The first gap of a non-separable two-dimensional optical lattice, without searching the zone

An atom in the infinite continuum has H = −(∂x² + 1.5∂y²) + V, of period 2π in each coordinate, with

V = −C₁ − C₂ + 0.2 C₃
C₁ = cos x
C₂ = cos y
C₃ = cos x cos y

All quantities are dimensionless, and Eₙ(k) is the nth Bloch level. Bound Δ = min E₂(k) − max E₁(k).

Bounds are rounded outwards (lower ones down, upper ones up). Percentages and bounds on Δ come from the printed numbers.

First compare with separable potentials. For factors in [−1, 1], a product falls short of 1 by at most the sum of their shortfalls, and is at most the mean of their squares. Both bounds are exact at the origin:

−1 + cos x + cos y ≤ C₃ ≤ 1/2 + (1/4) cos 2x + (1/4) cos 2y
V ≥ V₋ = −0.2 − 0.8 cos x − 0.8 cos y
V ≤ V₊ = 0.1 − cos x + 0.05 cos 2x − cos y + 0.05 cos 2y

Their bands are sums of one-dimensional bands, whose edges are periodic or antiperiodic levels. Leaving out the constants:

axis | V₋: band 1 starts above | V₋: band 2 starts above | V₊: band 1 ends below
x | −0.262 | 0.554 | −0.337
y | −0.193 | 0.714 | −0.188

So E₁ ≤ 0.1 − 0.337 − 0.188 = −0.425 and, exciting along x, E₂ ≥ −0.2 + 0.554 − 0.193 = 0.161. That proves Δ ≥ 0.586.

Next put walls at x, y = ±π. Every Bloch state is allowed by free (Neumann) walls, and every state within hard (Dirichlet) walls obeys any Bloch condition. So at all k, E₂ is at least the second free level N₂, and E₁ at most the first hard level D₁. The box's states separate by parity. Term by term V ≥ −(1×1 + 1×1 + 0.2×1) = −2.2, and subdividing the cell proves V ≥ v = −1.81.

The factor cosⁿ(x/2) vanishes on the walls, and has ⟨−∂x²⟩ = n²/(8n − 4) and ⟨cos hx⟩ = n!²/[(n − h)!(n + h)!]. The product with n = 2 and 2 has kinetic energy 1/3 + 1/2, and ⟨C₁⟩ = 2/3, ⟨C₂⟩ = 2/3 and ⟨C₃⟩ = 4/9. So D₁ ≤ −0.411.

N₂ is the least of the second all-even free level and the other parities' lowest ones. To see how one is bounded, take the lowest that is odd only in x.

function | kinetic energy t | mean square
f₁ = sin(x/2) | 0.25 | 1/2
f₂ = sin(x/2) cos y | 1.75 | 1/4
f₃ = sin(3x/2) | 2.25 | 1/2
f₄ = sin(3x/2) cos y | 3.75 | 1/4
f₅ = sin(x/2) cos 2y | 6.25 | 1/4
f₆ = sin(3x/2) cos 2y | 8.25 | 1/4

C₁f₁ = −(1/2) f₁ + (1/2) f₃
C₂f₁ = f₂
C₃f₁ = −(1/2) f₂ + (1/2) f₄
Vf₁ = 0.5 f₁ − 1.1 f₂ − 0.5 f₃ + 0.1 f₄
C₁f₂ = −(1/2) f₂ + (1/2) f₄
C₂f₂ = (1/2) f₁ + (1/2) f₅
C₃f₂ = −(1/4) f₁ + (1/4) f₃ − (1/4) f₅ + (1/4) f₆
Vf₂ = −0.55 f₁ + 0.5 f₂ + 0.05 f₃ − 0.5 f₄ − 0.55 f₅ + 0.05 f₆

Orthogonal to f₁ and f₂, H ≥ t + v ≥ 2.25 − 1.81 = 0.44. So E = −0.03 is a lower bound if the Schur complement of H − E on f₁ and f₂ is nonnegative. Each other function lowers that by at most the product of its couplings over t + v − E, which leaves 1/2 × [[a, b], [b, c]], with
a = 0.78 − 0.25/0.47 − 0.005/1.97 ≥ 0.245
c = 1.14 − 0.0025/0.47 − 0.125/1.97 − 0.15125/4.47 − 0.00125/6.47 ≥ 1.037
|b| = |−0.55 + 0.025/0.47 + 0.025/1.97| ≤ 0.485
As a > 0 and ac ≥ b², this level is at least −0.03. That is no better than the 0.161 from V₋.

In large bases of sines and cosines, Ritz's method and a Schur complement, with V ≥ −1.81 on the omitted functions, give:

walls | first function | its energy | lowest level | second level
free | 1 | 0 | [−0.608, −0.607] | [0.954, 0.955]
free | sin(y/2) | 0.875 | [0.360, 0.361] | –
free | sin(x/2) | 0.75 | [0.28868, 0.28869] | –
free | sin(x/2) sin(y/2) | 1.675 | [1.380, 1.381] | –
hard | cos(x/2) cos(y/2) | −0.325 | [−0.46052, −0.46051] | –

So N₂ ≥ 0.28868, from the sin(x/2) level, D₁ ≤ −0.46051, and Δ ≥ 0.74919. Conversely, E₂ ≤ 0.28869 at k = (1/2, 0) and E₁ ≥ −0.46052 at (1/2, 1/2), so Δ ≤ 0.74921. Reflected in the walls, a box's states are Bloch states, and here the walls lose nothing within the precision. Smaller bases, with at least one function for each level, fall short of that upper bound on Δ as follows.

kinetic energy up to | free functions | N₂ ≥ | D₁ ≤ | Δ ≥ | relative shortfall | time
1 | 5 | −0.82 | −0.32 | −0.50 | 167% | 9 ms
2.5 | 10 | 0.25 | −0.32 | 0.57 | 24% | 17 ms
5 | 17 | 0.2843 | −0.4577 | 0.7420 | 0.96% | 8 ms
10 | 33 | 0.28868 | −0.46050 | 0.74918 | 0.0040% | 9 ms

Moving one pair of walls to 0 and 2π gives N₂ ≥ −0.571 and D₁ ≤ 0.375 for x; N₂ ≥ −0.5 and D₁ ≤ 0.388 for y. Each of these fails to separate the bands.